Delsarte–Yudin bounds for 40 particles on the sphere S³ with the double-Gaussian potential exp(−0.6r²) − 0.5 exp(−1.8r²)

N = 40 classical particles lie on the unit sphere in ℝ⁴, and r is the chord between two. The energy E sums exp(−0.6r²) − 0.5 exp(−1.8r²) over all 780 pairs, and E₀ is its minimum. Particles may coincide.

Bounds are rounded outwards (lower ones down, upper ones up). Gaps and the slack on the trial come from the printed bounds.

Write exp(−0.6r²) − 0.5 exp(−1.8r²) as f(t), with t = x·y = 1 − r²/2. The zonal polynomials of S³ are P₁ = t, P₂ = (4t² − 1)/3, P₃ = 2t³ − t, P₄ = (16t⁴ − 12t² + 1)/5, P₅ = (16t⁵ − 16t³ + 3t)/3, … By the addition theorem, each structure factor S_k = 1 + (1/20) Σ_pairs P_k(t) is a sum of squares. For h = Σ c_k P_k,
E = 800 c₀ − 20 h(1) + Σ_pairs (f − h) + 20 Σ_(k≥1) c_k S_k,
so E₀ ≥ 800 c₀ − 20 h(1) if h ≤ f and c₁, c₂, … ≥ 0. Numerically f = 0.307 + 0.278 P₁ + 0.0367 P₂ − 0.0518 P₃ − 0.0417 P₄ − 0.0190 P₅ − 0.00657 P₆ + … The negative P₃ term rules out h = f.

Linear programs find h, and interval arithmetic proves h ≤ f. The dual optimum (uncertified) gives a particle w partners at each contact point t, and its first negative S_k shows the least degree worth trying next.
degree | t (w) with w ≥ 0.01 | f(t) | lower bound | next S_k ≤ −0.002 (k ≤ 20) | seconds
1 | −0.337 (29.9), 1 (9.1) | 0.197, 0.5 | 208.668 | – | 0.04

The best of 300 descents puts the particles on 5 sites, to within r = 0.02: 5 sites holding 8. Pairs of sites lie at t = −1/4 (×10). Its S_k start 0, 0, 15, 10, 2.5, 8.9. Its verified energy gives 208.668 ≤ E₀ ≤ 209.249. Random positions average 239.62, so the correlation energy (the amount that the upper bound saves) is 30.37. Relative to the correlation energy, the gap is 1.9% at degree 1.

A short certificate is exactly
h = 0.27329 + 0.2267 P₁,
with h ≤ f proved on 8 subintervals. It has h(1) = 0.49999 against f(1) = 0.5, so E₀ ≥ 208.632. Its slack on the trial is 0.617. From unrounded values, the S_k supply under 0.1% of that. The table shares out the rest, assigning the trial's pairs to the nearest local minimum of f − h.
t | P₁ | f | h | pairs | share of slack
−0.337 | −0.337 | 0.19695 | 0.19689 | 640 | 99.8%
1 | 1 | 0.50000 | 0.49999 | 140 | 0.2%

The same h gives E₀ ≥ 0.136645N² − 0.249995N for every N.
N | lower | trial's sites × occupancy | upper
38 | 187.815 | 3×8 + 2×7 | 188.409
39 | 198.087 | 4×8 + 1×7 | 198.696
40 | 208.632 | 5×8 | 209.249
41 | 219.450 | 1×9 + 4×8 | 220.127
42 | 230.541 | 2×9 + 3×8 | 231.262

Must particles come close? If all pairs have r ≥ r₀, h ≤ f is only needed there, and degree 20 gives E ≥ 208.698 for r₀ = 0.02, E ≥ 208.854 for r₀ = 0.05 and E ≥ 209.397 for r₀ = 0.1. The last exceeds the upper bound, so every ground state has a pair with r < 0.1.